Stability against breakup of an exciton on a neutral donor with hole mass 1.5 and electron mass 1 in a plane

Four point charges move in a continuous plane, with H = Σ pᵢ²/2mᵢ + Σᵢ<ⱼ qᵢqⱼ/rᵢⱼ and ħ = 1. Particles 1 to 4 have charges +1, +1, −1, −1 and masses ∞, 1.5, 1, 1. E is the bottom of the spectrum, with identical particles symmetric in space. Labels such as 13 name groups of particles. Is there a bound state, and by how much?

All bounds are rounded outwards (lower ones down, upper ones up), with T and the required −V rounded up. Percentages come from the printed numbers and, except the first trial function's, are rounded down.

By the HVZ theorem the continuum starts at the lowest breakup into two fragments. A trial energy proves binding only against lower bounds on those. A fragment with no attraction counts as 0, and a pair with attraction −g/r and ν = 1/mᵢ + 1/mⱼ has −2g²/ν. Triples are bounded below by a verified local energy (Barta) or by their pairs. Upper bounds come from Gaussians or from their own breakups. Rounded outwards:
13, 14: g = 1, ν = 1, energy −2
23, 24: g = 1, ν = 5/3, energy −1.2
123, 124: [−2.0415, −2.0290], at least 1.4% below its pair 13
134: [−2.2576, −2.2402], at least 12% below its pair 13
234: [−1.3510, −1.3397], at least 11% below its pair 23

The breakups, up to symmetry, are:
fragments | their charges | energy
13 + 24 | 0, 0 | −3.2
134 + 2 | −1, +1 | [−2.2576, −2.2402]
123 + 4 | +1, −1 | [−2.0415, −2.0290]
234 + 1 | −1, +1 | [−1.3510, −1.3397]
12 + 34 | +2, −2 | 0
The lowest is 13 + 24.

A first trial function is exp(−Σ aᵢⱼrᵢⱼ²), with a₁₃ = a₁₄ = 0.70, a₂₃ = a₂₄ = 0.23 and the rest zero. Its kinetic energy is Σaν ≈ (2 × 0.70 × 1 + 2 × 0.23 × 5/3) ≈ 2.17. Each ⟨1/r⟩ is √(2π/Ω), where Ω is the pair's resistance in a network of conductances aᵢⱼ: Ω₁₂ = 2.888, Ω₁₃ = Ω₁₄ = 1.252, Ω₂₃ = Ω₂₄ = 2.712, Ω₃₄ = 2.151. The potential energy is 1.475 − 2 × 2.240 − 2 × 1.522 + 1.709 ≈ −4.34. The total, about −2.17, is 32% short of −3.2000.

Sums of such Gaussians, symmetrized and with every aᵢⱼ locally optimized as a random search adds terms, under a growing cap on their widths, give in ball arithmetic the upper bounds U. Margins are relative, and rounded down.
Gaussians | U | margin below −3.2000 | seconds
1 | −2.65 | −17.2% | 0.02
3 | −3.23 | 0.937% | 0.06
8 | −3.50 | 9.37% | 0.2
20 | −3.5808 | 11.9% | 0.7
60 | −3.5957 | 12.3% | 2.2
200 | −3.5971 | 12.4% | 8.3

U first passes −3.2000 with three Gaussians. The system is bound, by at least 0.397. A separate splitting of H into triples gives E ≥ −4.320, so the binding energy is at most 1.12.

In the last trial state (⟨1/r⟩ is rounded so as to raise the energy, and ⟨r⟩ is uncertified):
pairs | qᵢqⱼ | ⟨1/r⟩ | ⟨r⟩ | ⟨r⟩ of the pair alone
12 | +1 | 1.4503 | 0.992 | –
13, 14 | −1 | 3.0491 | 0.703 | 0.500
23, 24 | −1 | 2.0169 | 0.947 | 0.833
34 | +1 | 1.4878 | 1.07 | –
Its potential energy is thus V ≤ −7.1939, and its kinetic energy is found to be T ≤ 0.92787/m₂ + 1.4893/m₃ + 1.4893/m₄. For other masses the same state, best dilated, gives E ≤ −V²/(4T). That proves binding if it's below each breakup whose fragments don't have opposite charges, since a 1/r tail binds any that do. For example:
change | T | E ≤ | those breakups ≥ | verdict
m₂ × 0.5 | 4.2158 | −3.068 | −2.858 (13 + 24) | bound
m₂ × 0.9 | 3.6660 | −3.529 | −3.149 (13 + 24) | bound
m₂ × 1.1 | 3.5410 | −3.653 | −3.246 (13 + 24) | bound
m₂ × 2 | 3.2879 | −3.935 | −3.500 (13 + 24) | bound
m₃ × 0.5 | 5.0865 | −2.543 | −2.750 (14 + 23) | undecided
m₃ × 0.9 | 3.7627 | −3.438 | −3.125 (14 + 23) | bound
m₃ × 1.1 | 3.4618 | −3.737 | −3.400 (13 + 24) | bound
m₃ × 2 | 2.8526 | −4.535 | −5.200 (13 + 24) | undecided
m₃ and m₄ × 0.5 | 6.5758 | −1.967 | −1.750 (13 + 24) | bound
m₃ and m₄ × 0.9 | 3.9282 | −3.293 | −2.925 (13 + 24) | bound
m₃ and m₄ × 1.1 | 3.3264 | −3.889 | −3.470 (13 + 24) | bound
m₃ and m₄ × 2 | 2.1079 | −6.137 | −5.715 (13 + 24) | bound
At the original masses it's enough that −V ≥ 6.7856 > √(4 × 3.5972 × 3.2000). The repulsions add up to at most 2.939 and can only raise thresholds, so they could all be 13% stronger.